Which of these steps are valid? Checking proposed lower bounds for the ²D energy of Cr¹⁷⁺

In Cr¹⁷⁺, N = 7 electrons move around a fixed nucleus of charge Z = 24. In atomic units their nonrelativistic Hamiltonian is H = Σ h_i + Σ 1/r_ij, with h = −½∇² − Z/r and the second sum over the 21 pairs. We bound E, the lowest energy with total spin S = 1/2, orbital angular momentum L = 2 and even parity, in the continuum and not just in a basis set. H conserves those and the z components of S and L, so we fix them all. States and levels of H always mean those of this sector. Working is shown rounded, but the final bounds have been verified in interval arithmetic from the exact integrals. Bounds on E are rounded outwards, and other bounds may be too. Some working uses unrounded values, so its last digits may not match, and a number printed as zero may only be small.

Shells and pairs
The levels of h are −Z²/2n², which is −288 for the K shell (1s) and −72 for the L shell (2s and 2p). Call everything orthogonal to them external, or X. There h ≥ −Z²/18 = −32.0. The lowest occupation of the shells is K²L⁵, with a one-electron energy of −(13/8)Z² = −936. Its only ²D term comes from the configuration 1s² 2s 2p⁴. Call it Φ. Here are the hydrogenic pair states, with the mean number of pairs that Φ has in each.
pair | number | ⟨r₁₂⟩ | ⟨1/r₁₂⟩
1s² ¹S | 1 | 0.09115 | 15.00
1s2s ¹S | 1/2 | 0.2571 | 5.564
1s2s ³S | 3/2 | 0.2609 | 4.510
1s2p ¹P° | 2 | 0.2128 | 6.237
1s2p ³P° | 6 | 0.2242 | 5.417
2s² ¹S | 0 | 0.3527 | 3.609
2s2p ¹P° | 1 | 0.2803 | 4.594
2s2p ³P° | 3 | 0.3711 | 3.188
2p² ¹S | 1/3 | 0.2847 | 5.203
2p² ³P | 3 | 0.3008 | 3.938
2p² ¹D | 8/3 | 0.2943 | 4.444
The pairs 2s² ¹S and 2p² ¹S have the same symmetry. The element between them is 0.07865 for r₁₂.

The upper bound
Summed over the pairs, the repulsion is 15.00 + (1/2)·5.564 + (3/2)·4.510 + 2·6.237 + 6·5.417 + 4.594 + 3·3.188 + (1/3)·5.203 + 3·3.938 + (8/3)·4.444 = 109.1, so the hydrogenic state has the energy −826.9. With Z − q in place of Z in its orbitals, it has −(13/8)(Z² − q²) + 4.545(Z − q). That is least at q = 1.40, and gives E ≤ −830.0. Hydrogenic orbitals with the separate charges 23.6 for 1s, 22.2 for 2s and 21 for 2p, made orthogonal in order of n, give E ≤ −832.2.

A valid lower bound to start from
Bazley's inequality says that 1/r₁₂ ≥ Π(Π r₁₂ Π)⁻¹Π for any projector Π on pair states. For each pair we may choose Π according to where the other electrons are, since that commutes with everything that acts on the pair. Take Π to project on the KK, KL or LL pair states, whichever makes the number of K electrons 2. The resulting Hamiltonian conserves the occupation of the shells. With two K electrons, each pair within the K and L shells keeps a repulsion of 1/⟨r₁₂⟩. The exception is 2s² ¹S with 2p² ¹S, whose 2 × 2 matrix has to be inverted. That gives them 3.021 and 3.744, with −0.8348 between them. All other pairs keep nothing.

Φ keeps a repulsion of 10.97 + (1/2)·3.889 + (3/2)·3.833 + 2·4.698 + 6·4.460 + 3.568 + 3·2.695 + (1/3)·3.744 + 3·3.325 + (8/3)·3.397 = 86.8, which gives an energy of −849.2. Each other occupation that occurs in the sector has a floor under its energy.
occupation | one-electron energy ≥ | lowest term | repulsion kept | floor
K²L⁴X | −896.0 | 1s² 2s² 2p² with 1s² 2p⁴ ³P | 62.4 | −833.6
K²L³X² | −856.0 | 1s² 2s² 2p with 1s² 2p³ ²P° | 44.1 | −811.9
Of the remaining occupations that symmetry doesn't rule out, K²L²X³ has the lowest floor, −786.8.
So −849.3 ≤ E ≤ −832.2. Here, as exercises, are some proposals for other steps that a proof might take. We set them knowing the answers, and any of them may be wrong on purpose. An operator inequality has to hold in every state, so one test function can refute it, but only an argument can confirm it.

Proposal 1
Let the pair state ψ = 1s2s ¹S keep more, at the price of an attraction in every other pair state: 1/r₁₂ ≥ 4.1|ψ⟩⟨ψ| − κ(1 − |ψ⟩⟨ψ|), with κ = 9.
Check: This gives up 5.564 − 4.1 = 1.46 in ψ. Test it on f = [1 + c(r₁₂ − ⟨r₁₂⟩)]ψ, which keeps the electrons further apart and has ⟨ψ|f⟩ = 1. With u = ⟨r₁₂⟩⟨1/r₁₂⟩ − 1 = 0.430, its repulsion is ⟨1/r₁₂⟩ − 2cu + c²u⟨r₁₂⟩, and its weight outside ψ is c² times the variance of r₁₂, which is 0.0120. At the worst c, 1.97, we find that ψ must give up at least 0.430²/(0.430·0.257 + 9·0.0120) = 0.847. The step passes that test, but a test is no proof. For a sufficient condition, the Schur complement shows that it is enough to give up 1/(1/Δ + κ/σ²), where Δ = ⟨1/r₁₂⟩ − 1/⟨r₁₂⟩ = 1.67 and σ² = 47.9 is the variance of 1/r₁₂. That comes to 1.27, so the step is valid.

Proposal 2
Use the screened 2p orbitals of charge 21, with projector p, in place of the hydrogenic ones. For l = 1, bound the one-electron operator by h ≥ −70.88p − 46(1 − p).
Check: In the screened orbital itself ⟨h⟩ = −70.88, so no harm shows there. But h couples it to other orbitals. Its squared overlap with the true 2p is [4·21·24/45²]⁵ = 0.9780. In the true orbital the left side is −72.00, and the right side is −70.88·0.9780 − 46·0.0220 = −70.33. So the step is false. To find a valid coefficient, note that h + 46 has one negative level with l = 1, and that the next level of h is −32.00. So the mean of its inverse in the screened orbital is at most G = −0.9780/26.00 + 0.0220/14.00 = −0.03604. Since that is negative, h + 46 ≥ p/G. Any coefficient of p up to −46 + 1/G = −73.75 is therefore valid.

Proposal 3
By the Pauli principle, the pair state 2p² ¹S holds at most 1 pair.
Check: Φ has 1/3. But pairs aren't fermions. That state is an equal sum over three pairs of spin orbitals, and each of those acts as a quasi-spin ½, up if it is full and down if it is empty. The number of pairs in the state is S₊S₋/3 = (S + M)(S − M + 1)/3. The most is at S = 3/2 and M = 1/2, which is 2p⁴ ¹S, with 2·2/3 = 4/3. So the step is false.

Proposal 4
For the pair state ψ = 1s2p ¹P°, use 1/r₁₂ ≥ w|ψ⟩⟨ψ| with w = 1/√(⟨r₁⟩² + ⟨r₂⟩²), from the orbitals' mean radii.
Check: Here w = 1/√(0.06250² + 0.2083²) = 4.60. The sharpest test is the function f = r₁₂ψ, for which the left side is ⟨f|1/r₁₂|f⟩ = ⟨r₁₂⟩ = 0.213 and the right side is w⟨r₁₂⟩² = 0.208. So the step is valid, and follows from Bazley's inequality, which keeps 1/0.2128 = 4.70.

Proposal 5
Bound the repulsion from above by the kinetic energy, so as to control a term of the wrong sign. For singlet pairs such as 2p² ¹D, use 1/r₁₂ ≤ 0.067(−½∇₁² − ½∇₂²) + 3.
Check: In that state the two sides are 4.44 and 12.6. The pair's kinetic energy is that of its centre of mass, which can be as small as we like, plus −∇² in the relative position. A singlet's relative motion has even angular momentum, at least l = 0. So we need the lowest such level of the hydrogenic operator −0.067∇² − 1/r, which is −1/(4·0.067) = −3.73, to be at least −3. The step is false.

Proposal 6
Sharpen Bazley's inequality for the KL and LL pairs of Φ, by letting a pair that leaves its shells attract with strength κ = 1.3. Those pairs now lose Δ = 18.3 of their repulsion, and the parts of ψ/r₁₂ that leave their shells have a total squared norm of σ² = 204. The Schur complement cuts the loss to 1/(1/Δ + κ/σ²) = 16.4. Since −833.6 − κ is still high enough, E ≥ −847.4.
Check: The inequality for each pair is right. But a state pays κ once for every pair whose removal leaves the same shells as removing one of those pairs from K²L⁵. The lowest floor after paying is that of K²L⁴X, which has six such pairs, and falls to −833.6 − 6·1.3 = −841.4. That is still above the claim, so the result is valid, though its reason was incomplete.